Three electrons in a box, in one dimension

Three electrons (ħ = m = 1) move in the continuum between hard walls at x = ±3. They have the softened Coulomb repulsion w(r) = 0.5/√(r² + 0.25). E is the lowest doublet, and E′ the lowest quartet.

Bounds, including those on w, one-electron levels and Onsager's cost, are rounded outwards (lower ones down, upper ones up). Gaps and the percentage recovered come from the printed numbers.

The lowest one-electron levels are:
orbital | free wavenumber | energy | certified at least
1 | (1/6)π | 0.137 | 0.137
2 | (1/3)π | 0.548 | 0.548
3 | (1/2)π | 1.234 | 1.233
4 | (2/3)π | 2.193 | 2.193
5 | (5/6)π | 3.427 | 3.426
Dropping w gives E ≥ 2 × 0.137 + 0.548 = 0.822, and w ≥ w(6) ≥ 0.083 for each of three pairs raises that to 1.071.

Onsager: w is positive definite, so the three electrons with countercharges 0.9, 0.8 and 0.9 at −1.5, 0 and 1.5 have energy ≥ 0, self-terms included. In place of their repulsion, v gains 0.9w(|x + 1.5|) + 0.8w(|x|) + 0.9w(|x − 1.5|), at a cost of ½(3 + 0.9² + 0.8² + 0.9²)w(0) + 1.44w(1.5) + 0.81w(3) ≤ 3.219. The new levels give E ≥ 2 × 1.328 + 1.652 − 3.219 = 1.089, recovering 24% of w's effect (about 1.09).

A preliminary trial state gives E ≤ 1.92. Bazley's inequality w ≥ P[P(w + c)⁻¹P]⁻¹P − c holds for any projection P and shift c > 0. If P keeps the orbital products with energy under the cutoff 1.92 + 3c, all others stay at or above 1.92, and a finite matrix gives the bound. Projected singly, the pairs in the orbitals (1,1,2), even or odd under exchange, would trade means for harmonic means:
pair | number | ⟨w⟩ | 1/⟨1/(w + 0.2)⟩ − 0.2
(1,1) even | 1 | 0.493 | 0.401
(1,2) odd | 1.5 | 0.408 − 0.159 ≈ 0.249 | 0.226
(1,2) even | 0.5 | 0.408 + 0.159 ≈ 0.567 | 0.481
First order is about 0.822 + 0.493 + 1.5 × 0.249 + 0.5 × 0.567 ≈ 1.972. The cutoff 2.52 keeps seven doublets and gives 1.866. The best trial state's main configurations in the first eight orbitals have these uncertified weights.
orbitals | energy | in that matrix's lowest state | in the best trial state
(1,1,2) | 2 × 0.137 + 0.548 = 0.822 | 0.9711 | 0.9595
(1,2,3) | 0.137 + 0.548 + 1.233 = 1.918 | 0.0246 | 0.0304
(1,1,4) | 2 × 0.137 + 2.193 = 2.467 | 0.0043 | 0.0055
(2,3,3) | 0.548 + 2 × 1.233 = 3.014 | left out | 0.0026
(1,3,4) | 0.137 + 1.233 + 2.193 = 3.563 | left out | 0.0006
(1,2,5) | 0.137 + 0.548 + 3.426 = 4.111 | left out | 0.0004
(2,4,4) | 0.548 + 2 × 2.193 = 4.934 | left out | 0.0003
all others | – | under 0.0005 | 0.0007

Rayleigh–Ritz gives upper bounds, and gaps are relative to w's effect, 1.09.
c | cutoff | states | lower | upper | gap | time
0.2 | 2.52 | 7 | 1.866 | 1.925 | 5.4% | 20 ms
0.7 | 4.02 | 17 | 1.899 | 1.918 | 1.7% | 20 ms
2 | 7.92 | 55 | 1.9107 | 1.9129 | 0.20% | 30 ms
5 | 16.92 | 192 | 1.91221 | 1.91241 | 0.018% | 60 ms
10 | 31.92 | 526 | 1.912349 | 1.912366 | 0.0016% | 0.15 s
At the fixed cutoff 16.92, c = 0.25 gives 1.91108, c = 2.5 gives 1.91206, c = 5 gives 1.91221 and c = 5.5 gives only the omitted states' 16.92 − 3 × 5.5 = 0.42. Altogether 1.912349 ≤ E ≤ 1.912366.

The same method encloses the other state.
state | bound without w | main orbitals and weight | lower | upper | minus E
lowest quartet | 1.918 | (1,2,3), 99% | 2.7191855 | 2.7191874 | [0.8068195, 0.8068384]

Other repulsions give:
w | E | E′ − E
0.05/√(r² + 0.25) | [0.93681, 0.93682] | [1.06367, 1.06369]
0.125/√(r² + 0.25) | [1.10597, 1.10598] | [1.01601, 1.01603]
0.25/√(r² + 0.25) | [1.38181, 1.38183] | [0.94109, 0.94112]
0.75/√(r² + 0.25) | [2.41751, 2.41755] | [0.69099, 0.69104]